Exactly solvable pieces for the spin-5/2 Heisenberg model on a bond-depleted simple cubic lattice, J = (1, −1/2, 3/4)

Spins 5/2 sit on an infinite simple cubic lattice with 4/9 of its bonds removed. Its 3D cell has three sites (A, B1, B2), and A(1,0,0) is A shifted by (1,0,0) cells. Each cell's five bonds form three symmetry classes:
class 1, J₁ = 1: A–A(1,0,0) (making chains)
class 2, J₂ = −1/2: B1–B2, B1–B2(0,1,0) (making chains)
class 3, J₃ = 3/4: A–B1, A–B2(0,0,−1) (making three-site paths)
H = Σ J Sᵢ·Sⱼ counts each bond once, with ħ = 1. Bound the ground-state energy per site, e.

Decimal bounds are rounded outwards (lower ones down, upper ones up). Gaps and percentages come from the printed numbers.

Let cₖ be the mean of ⟨S·S⟩ over class k. The classes have 1/3, 2/3 and 2/3 bonds per site, so e = (1/3)c₁ − (1/3)c₂ + (1/2)c₃. An operator inequality on a small piece, averaged over its symmetry copies, constrains c₁, c₂ and c₃ in any state. Minimizing e under such constraints gives a lower bound. A piece's sites are numbered as listed, and a sum of spins shares its letter with its quantum number.

Single bonds allow −35/4 ≤ c₁, c₂, c₃ ≤ 25/4, so e ≥ −75/8, with the optimum c = (−35/4, 25/4, −35/4).

Stars.
(a) On the three-arm star {A, B1, A(1,0,0), B2(0,0,−1)}, K = S₂+S₃+S₄ and T = S₁+K give S₁·K = (1/2)T(T+1) − (1/2)K(K+1) − 35/8, with minimum −85/4 at (K, T) = (15/2, 5) (next −75/4 at (13/2, 4), then −65/4 at (11/2, 3)). Its bonds 1–3 (class 1) and 1–2, 1–4 (class 3) give c₁ + 2c₃ ≥ −85/4, which the last optimum's −105/4 violates.
(b) On the four-arm star {A, B1, A(1,0,0), A(−1,0,0), B2(0,0,−1)}, K = S₂+S₃+S₄+S₅ and T = S₁+K give S₁·K = (1/2)T(T+1) − (1/2)K(K+1) − 35/8, with minimum −55/2 at (K, T) = (10, 15/2) (next −25 at (9, 13/2), then −45/2 at (8, 11/2)). Its bonds 1–3, 1–4 (class 1) and 1–2, 1–5 (class 3) give 2c₁ + 2c₃ ≥ −55/2, which the last optimum's −35 violates.
By c₂ ≤ 25/4, (a) and (b), e = (1/3)(−c₂) + (1/6)(c₁ + 2c₃) + (1/12)(2c₁ + 2c₃) ≥ −25/12 − 85/24 − 55/24 = −95/12, now at c = (−25/4, 25/4, −15/2).

Trial states give upper bounds.
Put B1 and B2 down and A up, reversing with each step along the first axis. Then 1 of 1, 0 of 2 and 2 of 2 bonds are antiparallel, so c = (−25/4, 25/4, −25/4) and e ≤ −175/24 < −7.2916.
On each antiparallel bond, with i up and j down, now apply exp(−2iθ SˣᵢSʸⱼ), and write s = sin θ, u = cos θ. These gates commute, and a partner of spin S shortens a site's mean spin by u^(2S). Summing 2S over a site's partners gives m = 20 (A) and 5 (B1, B2). With g = uᵐ⁻¹, a gated bond's ⟨S·S⟩ is multiplied by gᵢgⱼ + s(gᵢ + gⱼ), and any other's by u^(2S) for each partner that its ends don't share:
  c₁ = −(25/4)u³⁸ − (25/2)su¹⁹
  c₂ = (25/4)u¹⁰
  c₃ = −(25/4)u²³ − (25/4)su⁴ − (25/4)su¹⁹
At s = 0.06, c ≈ (−6.5608, 6.1383, −6.7308) and e ≤ −7.5984.

Each row keeps the pieces above it, except in the last column. Gaps run from the exact fractions above to the −7.5984 of the gated state, relative to its magnitude.
pieces added | inequalities kept for these pieces (the strongest for each left side) | e ≥ | gap | e ≥ from these and single bonds
single bonds | 6 | −9.3750 | 23% | −9.3750
stars | 8 | −7.9167 | 4.2% | −7.9167
Of the inequalities kept in all rows together, six aren't printed above, as no bound in the table needs them.

So −7.9167 ≤ e ≤ −7.5984. The gated state leaves slack 0.1117 in c₂ ≤ 25/4, 1.2276 in (a) and 0.9168 in (b). Multiplied by 1/3, 1/6 and 1/12, that is 12%, 64% and 24% of the gap of 0.3183. With e ≤ −7.5984, the inequalities above force −8.160 ≤ c₁ ≤ −3.420; c₂ ≥ 5.295; c₃ ≤ −5.590.

Varying J₃ alone also uses:
  2c₃ ≥ −15, from equal weights on the two-arm star {A, B1, B2(0,0,−1)}
  2c₁ ≥ −15, from equal weights on the two-arm star {A, A(1,0,0), A(−1,0,0)}
The bound is then a broken line:
J₃ | optimal c | e ≥
0 to 1/2 | (−15/2, 25/4, −25/4) | −55/12 − (25/6)J₃
1/2 to 2 | (−25/4, 25/4, −15/2) | −25/6 − 5J₃